Casimir bounds for Ni₄Cr as a cubane with a dangling site

Sites 1, 2, 3, 4 are Ni²⁺ (s = 1); site 5 is Cr³⁺ (s = 3/2). H = Σ J Sᵢ·Sⱼ over 7 bonds (model values, cm⁻¹):
J = 12 on 4–5
J = 8 on 1–2, 1–3, 1–4, 2–3, 2–4, 3–4
Bound E₀, the lowest of its 324 energies, by splitting H into solvable pieces.

Bounds are rounded outwards (lower ones down, upper ones up). Gaps come from the printed bounds.

If H is a sum of pieces, E₀ is at least the sum of their lowest eigenvalues. S(A) sums the spins on the sites A, so S(A)² = Σ s(s+1) + 2Σ Sᵢ·Sⱼ. Two such spins of sizes a and b, coupled to c (written a ⊗ b → c), have S(A)·S(B) = [c(c+1) − a(a+1) − b(b+1)]/2. Images are under the 6 symmetries generated by (2 3) and (1 2).

Minimizing each bond, E₀ ≥ −6×8×1×(1 + 1) − 12×1×(3/2 + 1) = −126. That would need S₄·S(1,2,3,5) = −3×2 − 2.5 = −8.5, below its minimum −5.5.

A star is a site with some of its neighbours. A linear program shares the couplings among stars:
  4 S₁·S(2,3,4) ≥ −4×1×(3 + 1) = −16; likewise S₂·S(1,3,4) and S₃·S(1,2,4)
  4 S₄·S(1,5) ≥ −4×1×(5/2 + 1) = −14; likewise S₄·S(2,5) and S₄·S(3,5)
Pairs in several pieces get their full J: 2×4 = 8 on 1–2, 1–4; 3×4 = 12 on 4–5 (and pairs equivalent by symmetry). So E₀ ≥ −3×16 − 3×14 = −90. No weights do better: ⟨Sᵢ·Sⱼ⟩ = −1.5 on 1–2, 1–3, 2–3; −1 on 1–4, 2–4, 3–4; −2.5 on 4–5 obeys all such inequalities at this energy. But it makes S(1,2,3,4)² = 8 + 2×(−3×1.5 − 3×1) = −7, below its minimum 0.

Adding triangles and tetrahedra:
  4 S(1,2,3,4)² ≥ 0
  12 S₄·S₅ ≥ −12×1×(3/2 + 1) = −30
Subtract the squares' s(s+1) terms, 16×2 = 32. So E₀ ≥ −30 − 32 = −62. Bicliques such as S(1,2)·S(3,4) gain nothing.

S(A)², S(B)² and S(A)·S(B) commute, so mixed pieces are solvable too, bonded or not:
  8 S₄·S(1,2,3,5) + 1.6 S(1,2,3,5)² is least at 1 ⊗ 5/2 → 3/2: 8×(−3.5) + 1.6×8.75 = −14
  −3.2 S₅·S(1,2,3) + 2.4 S(1,2,3)² is least at 3/2 ⊗ 1 → 5/2: −3.2×1.5 + 2.4×2 = 0
  4 S₄·S₅ ≥ −4×1×(3/2 + 1) = −10
Pairs in several pieces get their full J: 4.8 + 3.2 = 8 on 1–2; 3.2 − 3.2 = 0 on 1–5; 8 + 4 = 12 on 4–5. Subtract the squares' s(s+1) terms, 12×2 + 1.6×3.75 = 30. So E₀ ≥ −14 − 10 − 30 = −54.

Any state's mean energy bounds E₀ from above. A collinear state with 2, 4 down frustrates 1–3, 2–4 and gives −18 − 4×8 + 2×8 = −34. In a coupled state Sᵢ acts as gᵢS(A) (projection theorem), with g = 1 at first. Joining A to B adds the energy K times the product S(A)·S(B), where K = Σ J gᵢgⱼ over the bonds between them:
  S₁ with S₃, 1 ⊗ 1 → 1: product (2 − 2 − 2)/2 = −1, K = 8, energy −8; g scales by 1/2 and 1/2.
  S(1,3) with S₂, 1 ⊗ 1 → 0: product (0 − 2 − 2)/2 = −2, K = 2×8×(1/2) = 8, energy −16.
  S₄ with S₅, 1 ⊗ 3/2 → 1/2: product (0.75 − 2 − 3.75)/2 = −2.5, K = 12, energy −30.
So E₀ ≤ −8 − 16 − 30 = −54, with S = 1/2 carried by S(4,5).

method | certified E₀ | relative gap to −54.000
7 bonds | ≥ −126.000 | 133%
+ 23 stars | ≥ −90.000 | 67%
+ 5 triangles and tetrahedra | ≥ −62.000 | 15%
+ 3 bicliques | ≥ −62.000 | 15%
3 pieces as above | ≥ −54.000 | 0
SDP, ⟨O†O⟩ ≥ 0 for O linear in the spins (4 moments, <0.1 s) | ≥ −64.864 | 20%
SDP, O quadratic (20 moments, <0.1 s) | ≥ −54.395 | 0.73%
collinear | ≤ −34.000 | 37%
coupled | ≤ −54.000 | 0

The bounds meet: E₀ = −54 cm⁻¹ exactly, and the coupled state minimizes every piece of the last split at once.